Bounds on the charge gap of benzothiophene in the extended Hubbard model

The molecule is C₈H₆S, with the SMILES c1ccc2sccc2c1. Its nine heavy atoms, numbered in that order, have one π orbital each, and the 10 bonds are 1–2–…–9, 1–9 and 4–8. The Hamiltonian is H = −t Σ hᵢⱼ + Σ εᵢnᵢ + U Σ nᵢ↑nᵢ↓ + V Σ (nᵢ − zᵢ)(nⱼ − zⱼ), where hᵢⱼ = Σσ (c†ᵢσ cⱼσ + h.c.) hops along a bond. Here t = 1, U = 3 and V = 0.5 on the bonds, so energies are in units of t. The site energy εᵢ is −2.5 on sulfur 5, and 0 elsewhere. The core charge zᵢ is 2 on atom 5, and 1 elsewhere.

E(N) is the lowest energy of this finite lattice model with N π electrons and any spin. We bound Δ = E(11) + E(9) − 2E(10), the model's ionization energy less its electron affinity.

Bounds are rounded outwards (lower ones down, upper ones up). Differences and percentages come from the printed numbers.

The Hückel levels are −3.2690, −1.9501, −1.3565, −0.8884, −0.6153, 0.8336, 1.1226, 1.4696 and 2.1536, so 10 free electrons close a shell below a gap of 1.4489. Atom by atom, the frontier orbitals are (0.01, −0.38, −0.24, 0.23, 0.16, −0.53, −0.48, 0.23, 0.39) at −0.6153 and (0.10, 0.39, −0.43, −0.03, 0.16, −0.51, 0.26, 0.29, −0.47) at 0.8336. The interaction alone is least for occupations such as 111111111, 111211111 and 111212111, with 9, 10 and 11 electrons.

energy | N = 9 | N = 10 | N = 11 | second difference
free electrons | −15.5433 | −16.1586 | −15.3250 | 1.4489
least interaction energy | 0 | 2.5 | 5 | 0
best determinant found (upper bounds) | −9.372 | −8.411 | −5.909 | 1.541
Lanczos vector (upper bounds) | −10.142 | −9.257 | −6.585 | 1.787

The Lanczos vectors have spins 1/2, 0 and 1/2. To prove Δ > 0, lower bounds on E(9) and E(11) must add up to more than 2×(−9.257) = −18.514. For each N we minimize ⟨H⟩ over moments for which ⟨A†B⟩ is a positive semidefinite matrix and ⟨A†(Σnᵢ − N)⟩ = 0, and verify the dual solution in interval arithmetic. For N = 9 and 11 every multiplet has a member with total Sᶻ = ½, so that is fixed too. Rung 0 draws A and B from 1, cᵢσ, nᵢ, nᵢ↑nᵢ↓, cᵢ↑cᵢ↓ and the spins Sᵢ, and each later rung adds a family, all together with adjoints, spin-rotated images and i ↔ j.

rung | added | most moments | seconds | E(9) ≥ | E(10) ≥ | E(11) ≥ | Δ ≥ | Δ ≤
0 | – | 495 | 0.6 | −14.339 | −13.315 | −9.802 | −5.627 | 9.903
1 | nᵢ↓cᵢ↑ on the 9 atoms | 711 | 1.0 | −11.557 | −10.448 | −7.958 | −1.001 | 4.169
2 | c†ᵢσ cⱼσ′ and cᵢσ cⱼσ′ on the 10 bonds | 2091 | 17 | −10.904 | −9.795 | −7.217 | 0.393 | 2.863
3 | Sᶻᵢcⱼ↑ + S⁻ᵢcⱼ↓ on the 10 bonds | 2907 | 31 | −10.644 | −9.573 | −7.029 | 0.841 | 2.419
4 | nᵢcⱼ↑ on the 10 bonds | 4287 | 80 | −10.503 | −9.444 | −6.875 | 1.136 | 2.161

Rung 2 is the first to prove Δ > 0. By the last, 10 electrons are favoured over both 9 and 11 for every chemical potential between −9.257 + 10.503 = 1.246 and −6.875 + 9.257 = 2.382. The last brackets on the three energies are 0.361, 0.187 and 0.290 wide, which makes that on Δ 1.025 wide, or 57% of the trial states' |Δ|.

Rung 3 gives these bounds when it is told less about the sector.

rung 3 with | E(9) ≥ | E(10) ≥ | E(11) ≥ | Δ ≥ | Δ ≤
no condition on Sᶻ | −10.734 | −9.573 | −7.120 | 0.660 | 2.419
only ⟨Σnᵢ⟩ = N | −10.735 | −9.573 | −7.120 | 0.659 | 2.419

These are some of the last rung's uncertified moments, with the trial states' in brackets.

moment | N = 9 | N = 10 | N = 11
⟨n₁⟩ | 0.947 (0.973) | 1.031 (1.026) | 1.132 (1.094)
⟨n₂⟩ | 0.942 (0.949) | 1.028 (1.022) | 1.157 (1.170)
⟨n₃⟩ | 0.924 (0.909) | 1.029 (1.023) | 1.175 (1.216)
⟨n₄⟩ | 0.972 (1.010) | 1.054 (1.053) | 1.146 (1.094)
⟨n₅⟩ | 1.458 (1.448) | 1.661 (1.677) | 1.738 (1.729)
⟨n₆⟩ | 0.935 (0.904) | 1.061 (1.063) | 1.181 (1.188)
⟨n₇⟩ | 0.937 (0.899) | 1.071 (1.077) | 1.155 (1.156)
Σ⟨nᵢ↑nᵢ↓⟩ | 1.484 (1.612) | 2.114 (2.201) | 2.731 (2.843)

For other values of V rung 2 gives:

V | E(9) | E(10) | E(11) | Δ ≥ | trial Δ | Δ ≤
0 | [−10.325, −9.621] | [−9.145, −8.665] | [−6.648, −6.094] | 0.357 | 1.615 | 2.575
0.375 | [−10.744, −9.998] | [−9.619, −9.097] | [−7.060, −6.451] | 0.390 | 1.745 | 2.789
0.75 | [−11.257, −10.466] | [−10.178, −9.606] | [−7.561, −6.880] | 0.394 | 1.866 | 3.010
1.5 | [−12.788, −11.904] | [−11.741, −11.020] | [−8.962, −8.077] | 0.290 | 2.059 | 3.501
3 | [−21.458, −20.973] | [−19.883, −19.036] | [−15.699, −14.611] | 0.915 | 2.488 | 4.182